Be³⁺ at the focus of a paraboloid, m = 1: a two-sided bound from Temple's inequality, and the terms that raise the lower bound

An electron moves at distance r from a nucleus of charge 4 fixed at the origin. A hard wall confines it to r − z ≤ 2. E is the lowest level with angular momentum 1 about the z axis. In atomic units
  H = −∇²/2 + V, with V = −4/r.
The task is to bound E from both sides, without a basis set. Proved bounds are rounded outwards at each step, starting from unrounded values. The window and the final percentages come from the printed energies, and a number after “at most” is rounded up.

The configurations are |z| ≤ r with r − z ≤ 2. The lowest state is unique and has no nodes beyond those that its symmetry forces, so it is χ times a function of r and z, where χ = x + iy. As ∇²χ = 0, ∇²(χf) = χΔf, where Δf = ∇²f + 2∇χ·∇f/χ. Then
  |∇r|² = 1, |∇z|² = 1, ∇r·∇z = z/r, Δr = 4/r, Δz = 0.

Let E₁ be the next level among states of this form, or the start of their continuum if there is none. On these states (H − E)(H − E₁) ≥ 0, as no level lies between. For a trial state with mean ⟨H⟩ < E₁ and variance σ² = ⟨H²⟩ − ⟨H⟩², that gives
  ⟨H⟩ − σ²/(E₁ − ⟨H⟩) ≤ E ≤ ⟨H⟩ (Temple's inequality).
E₁ may be replaced by a proved lower bound that is still above ⟨H⟩, but not by a variational estimate, which is too high. So first bound E₁ from below.

Leaving out the wall can only lower each level. What is left is K = −∇²/2 − 4/r. This is hydrogen-like, with levels −8/n², and among all states with this angular momentum about the axis there is one with n = 2 below those with n = 3. This proves E₁ ≥ −8/9 ≥ −0.889.

So use E₁ ≥ −0.889. Now take ψ = χwP exp(−S), where w = 2 − r + z vanishes on the wall. For any function g,
  H(χg exp(−S)) = χ(Wg + ∇S·∇g − Δg/2) exp(−S), with W = V + ΔS/2 − |∇S|²/2.
The variance is the mean square of Hψ/ψ − ⟨H⟩, the deviation of the local energy. Each round shows how much of it lies in a few regions, but chooses its term by scanning a fixed list of 16 terms for P and 1 for S. A constant in a denominator is tried at two values, and the better is used. Terms are ranked by the lower bound that they give. The best term, one of the next four, the one with the lowest ⟨H⟩ and a few drawn at random are shortlisted and optimized more thoroughly, and the best of them is kept. A large variational calculation, which is no part of the proof, is done first to set the regions and the constants, to measure gains and to judge when to stop.
The tables below are only computed. Those of the shortlists use unrounded values, and leave out near-ties with the best. For each state that is kept, P is optimized again after S is rounded, and ⟨H⟩ and σ² are enclosed by quadrature with rigorous error bounds.

Start with S = 1.36r and P = 1.
Then ⟨H⟩ ≈ −1.3990 and σ² ≤ 0.0888. Temple's correction is at most 0.0888/0.510 ≤ 0.175, which proves −1.575 ≤ E ≤ −1.399.

Round 1. Of four regions, which may overlap, those with the most variance are:
  region | probability | share of σ² | mean deviation there
  r < 0.51 | 5% | 18% | −0.48
  r > 1.9 | 17% | 16% | 0.22
  z < −0.23 | 5% | 38% | −0.68
With all the parameters optimized again for each shortlisted term:
  term | its coefficient | ⟨H⟩ | σ² | lower bound
  z in S | 0.27 | −1.44310 | 0.0108 | −1.4625
  rz in P | −0.10 | −1.42628 | 0.0521 | −1.5233
  z²/r in P | no gain (meaning under about 1% of what is left to gain)
  z in P | −0.24 | −1.44191 | 0.0172 | −1.4730
  z/(2 + r) in P | −0.60 | −1.43794 | 0.0316 | −1.4954
  z³/r in P | −0.039 | −1.41003 | 0.0810 | −1.566
Keep z in S. Rounded, S = 1.44r + 0.27z and P = 1.
Then ⟨H⟩ ≈ −1.44314 and σ² ≤ 0.0108. Temple's correction is at most 0.0108/0.554 ≤ 0.0195, which proves −1.4627 ≤ E ≤ −1.4431.

Round 2. Of four regions, which may overlap, those with the most variance are:
  region | probability | share of σ² | mean deviation there
  r < 0.51 | 8% | 21% | −0.08
  r > 1.9 | 8% | 6% | −0.010
  z < −0.23 | 8% | 44% | 0.02
With all the parameters optimized again for each shortlisted term:
  term | its coefficient | ⟨H⟩ | σ² | lower bound
  z²/r in P | 0.031 | −1.44331 | 0.00914 | −1.4598
  rz in P | −0.061 | −1.43954 | 0.00847 | −1.4549
  z⁴ in P | no gain
  z² in P | 0.039 | −1.44281 | 0.00874 | −1.4586
  r² in P | 0.050 | −1.44185 | 0.00768 | −1.4557
  z in P | no gain
Keep rz in P, although z²/r in P gives a lower ⟨H⟩. Rounded, S = 1.45r + 0.22z and P = 1 − 0.06rz.
Then ⟨H⟩ ≈ −1.43977 and σ² ≤ 0.00837. Temple's correction is at most 0.00837/0.550 ≤ 0.0153, which proves −1.4551 ≤ E ≤ −1.4397.

Round 3. Of four regions, which may overlap, those with the most variance are:
  region | probability | share of σ² | mean deviation there
  r > 1.9 | 6% | 36% | −0.17
  z < −0.23 | 9% | 25% | 0.01
  z > 1.3 | 5% | 36% | −0.21
With all the parameters optimized again for each shortlisted term:
  term | its coefficient | ⟨H⟩ | σ² | lower bound
  r² in P | 0.045 | −1.44299 | 0.00322 | −1.4488
  r³ in P | 0.011 | −1.44282 | 0.00413 | −1.4503
  rz² in P | 0.025 | −1.44236 | 0.00393 | −1.4495
  z²/r in P | 0.026 | −1.44047 | 0.00681 | −1.4528
  z³ in P | 0.013 | −1.44078 | 0.00720 | −1.4538
Keep r² in P. Rounded, S = 1.51r + 0.2z and P = 1 − 0.07rz + 0.047r².
Then ⟨H⟩ ≈ −1.442873 and σ² ≤ 0.00333. Temple's correction is at most 0.00333/0.553 ≤ 0.00603, which proves −1.44891 ≤ E ≤ −1.44287.

Round 4. Of four regions, which may overlap, those with the most variance are:
  region | probability | share of σ² | mean deviation there
  r > 1.9 | 8% | 23% | −0.012
  z < −0.23 | 8% | 25% | −0.02
  z > 1.3 | 6% | 23% | −0.08
With all the parameters optimized again for each shortlisted term:
  term | its coefficient | ⟨H⟩ | σ² | lower bound
  z/(2 + r) in P | 0.20 | −1.443114 | 0.00264 | −1.44789
  1/(1 + r + z) in P | 0.028 | −1.442920 | 0.00319 | −1.44867
  r²z² in P | 0.0041 | −1.443081 | 0.00265 | −1.44786
  z³/r in P | 0.019 | −1.443326 | 0.00266 | −1.44812
  z² in P | 0.043 | −1.443779 | 3.72×10⁻⁴ | −1.44445
Keep z² in P. Rounded, S = 1.51r + 0.19z and P = 1 − 0.08rz + 0.04r² + 0.042z².
Then ⟨H⟩ ≈ −1.4437778 and σ² ≤ 3.84×10⁻⁴. Temple's correction is at most 3.84×10⁻⁴/0.554 ≤ 6.94×10⁻⁴, which proves −1.444472 ≤ E ≤ −1.443777.

Round 5. Of four regions, which may overlap, those with the most variance are:
  region | probability | share of σ² | mean deviation there
  r < 0.51 | 8% | 10% | −0.009
  r > 1.9 | 8% | 7% | 0.004
  z < −0.23 | 8% | 53% | 0.020
With all the parameters optimized again for each shortlisted term:
  term | its coefficient | ⟨H⟩ | σ² | lower bound
  z in P | 0.23 | −1.4437792 | 1.79×10⁻⁴ | −1.444102
  r²z² in P | 0.00042 | −1.4437754 | 3.70×10⁻⁴ | −1.444442
  r in P | −0.19 | −1.4437815 | 1.48×10⁻⁴ | −1.444048
  z²/r in P | −0.0090 | −1.4437798 | 3.24×10⁻⁴ | −1.444363
  rz² in P | 0.0040 | −1.4437677 | 3.59×10⁻⁴ | −1.444415
Keep r in P. Rounded, S = 1.3r + 0.197z and P = 1 − 0.057rz + 0.04r² + 0.034z² − 0.197r.
Then ⟨H⟩ ≈ −1.4437804 and σ² ≤ 1.50×10⁻⁴. Temple's correction is at most 1.50×10⁻⁴/0.554 ≤ 2.71×10⁻⁴, which proves −1.444052 ≤ E ≤ −1.443780.

Round 6. Of four regions, which may overlap, those with the most variance are:
  region | probability | share of σ² | mean deviation there
  r > 1.9 | 8% | 20% | within ±0.0005
  z < −0.23 | 8% | 41% | 0.011
  z > 1.3 | 7% | 12% | 0.003
With all the parameters optimized again for each shortlisted term:
  term | its coefficient | ⟨H⟩ | σ² | lower bound
  z³/r in P | −0.0059 | −1.44378639 | 9.79×10⁻⁵ | −1.443963
  z in P | 0.19 | −1.44379605 | 2.36×10⁻⁶ | −1.4438003
  r²z in P | −0.0015 | −1.44378408 | 1.39×10⁻⁴ | −1.444034
  r³ in P | −0.0025 | −1.44378060 | 1.23×10⁻⁴ | −1.444002
Keep z in P. Rounded, S = 1.313r + 0.39z and P = 1 − 0.078rz + 0.03884r² + 0.0392z² − 0.1855r + 0.189z.
Then ⟨H⟩ ≈ −1.443796046 and σ² ≤ 2.41×10⁻⁶. Temple's correction is at most 2.41×10⁻⁶/0.554 ≤ 4.36×10⁻⁶, which proves −1.44380041 ≤ E ≤ −1.44379604.
The last table's best bound is within the search's tolerance of the large calculation's E, so stop here.

The window is 4.4×10⁻⁶ wide, at most 3.1×10⁻⁶ of the binding energy below the continuum for this symmetry at 0. The large variational calculation gives E ≈ −1.44379612 and E₁ ≤ −0.49 (computed). So 98% of the window lies below E, and a better bound on E₁ could cut Temple's correction by at most 42%.